Quantum free energy of two coupled double wells at T = 1

With ħ and Boltzmann's constant 1, H = (p_x² + p_y²)/2 + V on the whole plane, and V = −x² − (1/2)xy − y² + (1/2)x⁴ + (1/2)y⁴. Bound F = −T ln Z, where Z = tr e^(−H/T).

Bounds are rounded outwards (lower ones down, upper ones up), and the gaps between them come from the printed numbers, unless stated otherwise.

Take a Gaussian state centred at 0 with covariances [2/3, 1/6; 1/6, 2/3] in position and [6/5, 0; 0, 6/5] in momentum. By Wick, ⟨x⁴⟩ = 4/3, ⟨y⁴⟩ = 4/3, ⟨x²⟩ = 2/3, ⟨xy⟩ = 1/6 and ⟨y²⟩ = 2/3, so ⟨H⟩ = 6/5 + 2/3 + 2/3 − 2/3 − 1/12 − 2/3 = 67/60. The covariances' product has eigenvalues (n + ½)² = 3/5, 1, and those Bose occupations give the entropy S = Σ[(n + 1)ln(n + 1) − n ln n] ≈ 1.6189. Any state has ⟨H⟩ − TS ≥ F (Gibbs–Bogoliubov), so F ≤ −0.5022.

Oscillator states |n,m⟩ of frequencies 4/3 and 4/3 have ⟨H⟩ = (27/64)n² + (27/64)m² + (65/192)n + (65/192)m + 65/192, whose lowest values are 0.339, 1.099, 1.099, 1.859, 2.703, 2.703. By Peierls's inequality their Boltzmann factors sum to at most Z, so all those with n, m ≤ 17 together give F ≤ −0.5634.

From below, V = (1/2)x² − (1/2)xy + (1/2)y² − 9/4 + P with P = (1/2)(x² − 3/2)² + (1/2)(y² − 3/2)² ≥ 0. Dropping P lowers every level, and leaves a harmonic well with floor −9/4, Hessian [1, −1/2; −1/2, 1] and ω² = 1/2, 3/2. The floor plus Σ T ln(2 sinh(ω/2T)), about −2.25000 − 0.32583 + 0.26447, gives F ≥ −2.3114.

Golden–Thompson, tr e^(A+B) ≤ tr e^A e^B, puts F above its classical value: Z ≤ (T/2π) ∫e^(−V/T). The first factor is 0.15915, and interval arithmetic puts the integral at most 19.177, so F ≥ −1.1159.

Jensen's inequality for paths about their centroid (Feynman–Hibbs) smears V with variance 1/(12T) = 1/12 into (1/2)x⁴ + (1/2)y⁴ − (3/4)x² − (1/2)xy − (3/4)y² − 7/48. The same formula then bounds Z from below, with an integral of at least 14.29646, so F ≤ −0.8221.

Another split, picked for its gap in a larger basis, is V = 3x² − (1/2)xy + 3y² − 16 + P with P = (1/2)(x² − 4)² + (1/2)(y² − 4)². Now keep P, and let Π project on the harmonic well's states of few quanta. The levels of ΠHΠ bound F from above. Replacing P by the smaller PΠ(ΠPΠ)⁻¹ΠP (Bazley–Fox) bounds it from below, and changes only finitely many harmonic levels, so the rest sum exactly. Gaps are relative to the estimated mean energy above V's minimum, Δ ≈ 2.46.
quanta | states | F ≥ | F ≤ | gap/Δ | time
1 | 3 | −9.922 | 0.405 | 420% | <0.01 s
2 | 6 | −7.820 | −0.122 | 313% | <0.01 s
4 | 15 | −3.627 | −0.646 | 121% | <0.01 s
6 | 28 | −1.056 | −0.805 | 10% | 0.01 s
8 | 45 | −0.848 | −0.836 | 0.49% | 0.02 s
12 | 91 | −0.84108 | −0.84094 | 0.0057% | 0.05 s
16 | 153 | −0.8410378 | −0.8410354 | 9.8×10⁻⁵% | 0.1 s
22 | 276 | −0.8410372 | −0.8410371 | 4.1×10⁻⁶% | 0.3 s
With 28 states the first levels lie in [0.074, 0.083], [0.46, 0.63], [1.14, 1.20], [1.48, 1.58], [1.78, 2.44], [2.39, 2.65]. With the first split, 45 states would leave an unrounded gap of 4.8% of Δ. That split's harmonic bound beats the first row's lower bound.

These are the bounds on F over a range of temperatures, with each simple method's parameters chosen anew.
T | harmonic: F ≥ | classical: F ≥ | 276 states | Gaussian: F ≤ | Peierls: F ≤ | Hibbs: F ≤
2 | −5.072 | −3.228 | [−3.050, −3.049] | −2.537 | −2.703 | −3.045
1 | −2.312 | −1.116 | [−0.842, −0.841] | −0.502 | −0.563 | −0.822
1/2 | −1.368 | −0.583 | [−0.140, −0.139] | 0.089 | 0.103 | −0.068
1/4 | −1.089 | −0.662 | [0.044, 0.045] | 0.209 | 0.241 | 0.233